Is the CCSD density matrix that of any state? GeH₃⁻ with Ge–H1 at 2.8 Å, (8e, 7o)

The model geometry is C3v, with these bond lengths in Å: each Ge–H 1.62. Angle: H1–Ge–H2 92°. From there Ge–H1 is set to 2.8 Å, the pieces moving rigidly. H is the Coulomb Hamiltonian of 8 electrons in the 7 natural orbitals of a ¹A′ CASSCF/cc-pVDZ solution, with 14 inner orbitals (10 a′, 4 a″) kept full. This finite model is defined by its integrals in double precision, and its lower bounds say nothing about the continuum.

Orbitals (Cs labels; main atomic weights):
1 (a′): on Ge; Ge 4s 82%, H2/H3 1s 9%
2 (a′): σ(Ge–H2, Ge–H3); Ge 4p 53%, H2/H3 1s 46%
3 (a″): σ(Ge–H2, Ge–H3); H2/H3 1s 60%, Ge 4p 39%
4 (a′): σ(Ge–H1); H1 1s 66%, Ge 4p 32%
5 (a′): σ*(Ge–H1); Ge 4p 62%, H1 1s 33%
6 (a″): σ*(Ge–H2, Ge–H3); Ge 4p 60%, H2/H3 1s 39%
7 (a′): σ*(Ge–H2, Ge–H3); H2/H3 1s 43%, Ge 4p 38%

The determinant Φ with occupations |2222000⟩ lies at −2076.9603 hartree. E is H's lowest singlet eigenvalue, in millihartree (mEh) from there, and −E will be called the correlation energy. Which positivity conditions do the CCSD moments break, and does that take the CCSD energy below E?

Energy bounds are rounded outwards (lower ones down, upper ones up), and the Hartree–Fock, MP2, CCSD and CCSD(T) energies towards E. The bounds' gaps, and the percentages that follow, come from the printed numbers.

⟨H⟩ is linear in the one- and two-electron density matrices (the moments), so its minimum under conditions that every state obeys is a lower bound, here certified in interval arithmetic. The minimizing moments are called the optimum. With annihilators a, occupations n = a†a and their total N, ⟨B†B⟩ ≥ 0 for any linear combination B of monomials aa (D), a†a† (Q) or a†a (G). For aaa (T1) or a†aa (T2), the three-electron terms cancel in ⟨B†B + BB†⟩ ≥ 0. The moments are spin-invariant, and obey the sum rules ⟨X(N − 8)⟩ = ⟨XS_z⟩ = 0 for X = 1 or a†a.

Full CI (260 ¹A′ functions) gives a state Ψ with the leading weights |2222000⟩ 0.899, |2220200⟩ 0.069, |2112011⟩ 0.011, |2202020⟩ 0.0050, |2202002⟩ 0.0033, |2022002⟩ 0.0029. Ψ proves E ≤ −69.472 and is numerically exact, so a lower bound's gap to that is its own slack. MP2, CCSD (iterated from the CISD amplitudes) and CCSD(T) are floating-point values for the same H, on the restricted Hartree–Fock solution that Φ relaxes to. Its HOMO–LUMO gap is 0.41 hartree. In mEh from Φ, it lies at −1.519, MP2 at −42.284, CCSD at −69.356 and CCSD(T) at −69.473.

The CCSD moments are symmetrized matrix elements between its left (Λ) and right states. They obey the sum rules and give its energy, but since the two states differ, squares need not be positive. Like the optima, they are uncertified. In this selection, n with no arrow counts both spins, and S is an orbital's spin.
rounded mean of | Ψ | CCSD | DQG+T1+T2 | DQG
n₁ | 1.994 | 1.994 | 1.994 | 1.986
n₂ | 1.975 | 1.975 | 1.975 | 1.972
n₃ | 1.969 | 1.969 | 1.969 | 1.966
n₄ | 1.857 | 1.857 | 1.856 | 1.854
n₅ | 0.146 | 0.145 | 0.146 | 0.156
n₆ | 0.032 | 0.032 | 0.032 | 0.037
n₇ | 0.028 | 0.028 | 0.028 | 0.029
a†₅↑a†₅↓a₄↓a₄↑ | −0.256 | −0.256 | −0.256 | −0.255
a†₆↑a†₆↓a₃↓a₃↑ | −0.073 | −0.073 | −0.073 | −0.083
a†₇↑a†₇↓a₃↓a₃↑ | −0.060 | −0.059 | −0.060 | −0.072
S₆·S₇ | −0.009 | −0.009 | −0.009 | −0.006
S₂·S₃ | −0.009 | −0.009 | −0.009 | −0.006

An eigenvalue is the least value of a condition's mean square over B with coefficients of norm 1. For the CCSD moments:
condition | eigenvalue | its operator B
D | −0.00003 | 0.63 a₆↓a₅↑ − 0.63 a₆↑a₅↓ + 0.32 a₇↓a₆↑ − 0.32 a₇↑a₆↓ + …
Q | −0.00005 | 0.71 a†₄↑a†₄↓ − 0.49 a†₂↑a†₂↓ + 0.25 a†₂↑a†₄↓ − 0.25 a†₂↓a†₄↑ + 0.19 a†₅↑a†₅↓ + …
G | −0.00014 | 0.44 a†₄↑a₅↑ − 0.44 a†₄↓a₅↓ + 0.37 a†₃↑a₆↑ − 0.37 a†₃↓a₆↓ + 0.35 a†₂↑a₇↑ + …
T1 | −0.00003 | 0.50 a₅↓a₅↑a₁↑ + 0.47 a₇↓a₇↑a₂↑ − 0.46 a₆↓a₆↑a₁↑ − 0.30 a₇↑a₅↓a₄↑ − 0.27 a₆↓a₆↑a₂↑ + …
T2 | −0.00039 | 0.52 n₅↑a₄↑ + 0.50 n₅↓a₄↑ − 0.44 n₄↓a₄↑ − 0.38 a†₄↓a₅↓a₅↑ + 0.11 n₆↓a₄↑ + …

CCSD violates D, for example on orbitals 3 [σ(Ge–H2, Ge–H3)], 4 [σ(Ge–H1)], 5 [σ*(Ge–H1)] and 6 [σ*(Ge–H2, Ge–H3)]. Take B₁ = a₄↑a₃↑ and B₂ = a₆↑a₅↑.
rounded mean of | Ψ | CCSD
B₁†B₁ = n₃↑n₄↑ | 0.913746 | 0.912858
B₂†B₂ = n₅↑n₆↑ | 0.001156 | 0.000000
B₁†B₂ = a†₃↑a†₄↑a₆↑a₅↑ | 0.001822 | 0.002268
In the last column B₂ has a mean square of about zero, which by Cauchy–Schwarz leaves no room for such a cross term. For B = B₁ − 251B₂, ⟨B†B⟩ = 0.912858 + 63001×0.000000 − 502×0.002268 = −0.225678, against 72.828258 in Ψ.

CCSD violates Q, for example on orbitals 2 [σ(Ge–H2, Ge–H3)], 4 [σ(Ge–H1)] and 5 [σ*(Ge–H1)]. Take B₁ = a†₅↑a†₅↓, B₂ = a†₄↑a†₄↓ and B₃ = a†₂↑a†₄↓.
rounded mean of | Ψ | CCSD
B₁†B₁ = (1−n₅↑)(1−n₅↓) = 1 − n₅↑ − n₅↓ + n₅↑n₅↓ | 0.926418 | 0.926549
B₂†B₂ = (1−n₄↑)(1−n₄↓) = 1 − n₄↑ − n₄↓ + n₄↑n₄↓ | 0.071062 | 0.070959
B₃†B₃ = (1−n₂↑)(1−n₄↓) = 1 − n₂↑ − n₄↓ + n₂↑n₄↓ | 0.001000 | 0.000131
B₁†B₂ = a₅↓a₅↑a†₄↑a†₄↓ = a†₄↑a†₄↓a₅↓a₅↑ | −0.256462 | −0.256419
B₁†B₃ = a₅↓a₅↑a†₂↑a†₄↓ = a†₂↑a†₄↓a₅↓a₅↑ | −0.001632 | −0.002593
B₂†B₃ = −(1 − n₄↓)a†₂↑a₄↑ | 0.000386 | 0.000676
For B = 5B₁ + 18B₂ + 5B₃, the last column gives ⟨B†B⟩ = 25×0.926549 + 324×0.070959 + 25×0.000131 − 180×0.256419 − 50×0.002593 + 180×0.000676 = −0.005674, against 0.034258 in Ψ.

The lower bounds L are:
conditions | L | gap over −E | seconds
DQ | −105.679 | 52% | 0.07
DQG | −74.497 | 7.2% | 0.1
DQG+T1 | −71.002 | 2.2% | 0.2
DQG+T1+T2 | −69.510 | 0.055% | 1.5
Each comes with an identity ⟨H⟩ − L = a sum of squares, which holds for any moments that obey the sum rules. Split by condition, the certificates found give, in mEh:
certificate | moments | D | Q | G | T1 | T2 | rounding | ⟨H⟩ − L
DQ | Ψ | 15.677 | 20.529 | – | – | – | 0.001 | 36.207
DQ | CCSD | 15.771 | 20.552 | – | – | – | 0.000 | 36.323
DQG | Ψ | 0.293 | 1.420 | 3.311 | – | – | 0.001 | 5.025
DQG | CCSD | 0.291 | 1.437 | 3.413 | – | – | 0.000 | 5.141
DQG+T1 | Ψ | 0.050 | 0.170 | 0.511 | 0.799 | – | 0.000 | 1.530
DQG+T1 | CCSD | 0.086 | 0.187 | 0.578 | 0.795 | – | 0.000 | 1.646
DQG+T1+T2 | Ψ | 0.003 | 0.002 | 0.005 | 0.001 | 0.025 | 0.002 | 0.038
DQG+T1+T2 | CCSD | 0.008 | 0.011 | 0.010 | 0.005 | 0.120 | 0.000 | 0.154

CCSD is at least 0.116 mEh above E (about 0.17% of −E), although no state has its moments. CCSD(T) lies within the last pair of printed bounds, which do not say on which side of E it is. MP2 is at least 27.188 mEh above E (about 39% of −E).